Glauber dynamics of the Ising model with mixed couplings in a field on the anisotropic honeycomb lattice

Every site of the anisotropic honeycomb lattice (each site has 2 zigzag bonds and 1 vertical bond) has a spin + or −. A configuration's weight has a factor 1/4 per zigzag bond with equal spins, 6/5 per vertical bond with equal spins and 3 per +. At rate 1 each site is redrawn given the rest. Bound the generator's least nonzero decay rate Δ, for all large periodic systems whose sides are multiples of 6 cells.

All bounds and ranges are rounded outwards (lower limits down, upper ones up). The percentage width comes from the printed bounds.

Dobrushin's bound. A one-site difference between two coupled copies heals at rate 1. It spreads to a neighbour no faster than its influence, the total variation by which it changes that neighbour's law. So Δ ≥ 1 − Σ influence. Throughout, outside neighbours are treated as independent, even if shared or adjacent, which only adds cases. A site's law, as one neighbour (the partner) changes, with one row for each value of its odds:
other neighbours | odds +:− without the partner | P(+) if the partner is +, − | influence
zigzag bond:
zigzag +, vertical + | 9:10 | 9/49, 18/23 | 675/1127
zigzag +, vertical − | 5:8 | 5/37, 5/7 | 150/259
zigzag −, vertical + | 72:5 | 18/23, 288/293 | 1350/6739
zigzag −, vertical − | 10:1 | 5/7, 40/41 | 75/287
vertical bond:
zigzag ++ | 3:16 | 9/49, 5/37 | 88/1813
zigzag +− | 3:1 | 18/23, 5/7 | 11/161
zigzag −− | 48:1 | 288/293, 40/41 | 88/12013
With the largest influences rounded up, 1 − (2·0.599 + 1·11/161) is about −0.27, so it fails.

Pairs. Minus the generator is a sum H of projectors hₓ = 1 − (conditional average over site x), which commute unless adjacent, so H² ≥ H + Σ{h,h′} over bonds. Also {h,h′} ≥ −c(h + h′), with c the two sites' maximal correlation given the rest. The largest distinct values:
bond | their odds without each other | joint weights | c²
zigzag | 9:10, 9:10 | [[81,360], [360,100]] | 121500²/(441·460·441·460) = 0.3587
vertical | 3:1, 3:1 | [[18,5], [5,2]] | 11²/(23·7·23·7) = 121/25921
So the largest c on each bond equals the largest influence, and this gains nothing on Dobrushin.

The coefficient of h may depend on the other sites, which h leaves alone. An exact check shows {h,h′} + ah + a′h′ ≥ 0 with these a, listed by the site's odds without its partner, for partner +, −:
zigzag bond: 9:10 → 0.469, 0.71; 72:5 → 0.197, 0.398; 10:1 → 0.254, 0.493; 5:8 → 0.445, 0.643
vertical bond: 3:16 → 0.035, 0.082; 48:1 → 0.177, −0.014; 3:1 → 0.066, 0.076
Over its bonds, a site's a add up to 2·0.469 + 0.035 = 0.973 amid zigzag ++, vertical +; 2·0.445 + 0.082 = 0.972 amid zigzag ++, vertical −; 0.71 + 0.197 + 0.066 = 0.973 amid zigzag +−, vertical +; 0.254 + 0.643 + 0.076 = 0.973 amid zigzag +−, vertical −; 2·0.398 + 0.177 = 0.973 amid zigzag −−, vertical +; 2·0.493 − 0.014 = 0.972 amid zigzag −−, vertical −. The largest possible sum is 0.973, so Δ ≥ 0.027.

Clusters. A semidefinite program shares the products in H² among the bonds and the connected sets of k sites, so that each set's Σb{h,h′} + Σah is ≥ 0 for every boundary. Then Δ ≥ 1 − Σa, summed over the sets that contain a site.
k | shapes | boundary cases | Δ ≥ (each a constant) | Δ ≥ (each a depends on the neighbours) | unknowns in the latter | seconds
2 | 2 | 16 | fails (≈ −0.27) | 0.0288 | 14 | 0.02
3 | 2 | 60 | fails (≈ −0.037) | 0.0683 | 55 | 0.09
4 | 5 | 187 | 0.0400 | 0.0813 | 132 | 1
5 | 8 | 698 | 0.0543 | 0.0873 | 345 | 35
Without the positive products of non-neighbours, k = 5 gives 0.0567.

Upper bound. Δ ≤ ⟨H²⟩/⟨H⟩ for any test function. Take Σεₓuₓ, with u = 1, −1 on +, − and ε changing sign across zigzag bonds only. With dₓ = hₓuₓ, the ratio is 1 + 2Σ_bonds Re(ε*ε′)⟨dd′⟩/Σ_sites |ε|²⟨d²⟩. Each average lies between its extremes over all boundary conditions of a surrounding patch:
patch | ⟨d²⟩ | ⟨dd′⟩ zigzag | ⟨dd′⟩ vertical | Δ ≤
6 sites (0.01 s) | 0.296 to 0.597 | 0.138 to 0.325 | −0.0324 to −0.0076 | 0.525
10 sites (0.02 s) | 0.328 to 0.566 | 0.145 to 0.289 | −0.0294 to −0.0095 | 0.471
14 sites (0.03 s) | 0.369 to 0.546 | 0.156 to 0.254 | −0.0269 to −0.0106 | 0.410
20 sites (0.5 s) | 0.408 to 0.535 | 0.163 to 0.241 | −0.0265 to −0.0145 | 0.364
Per cell, the last is 1 + (−4·0.163 − 2·0.0145)/(2·0.535). So 0.0873 ≤ Δ ≤ 0.364, a width of 76% of the upper bound.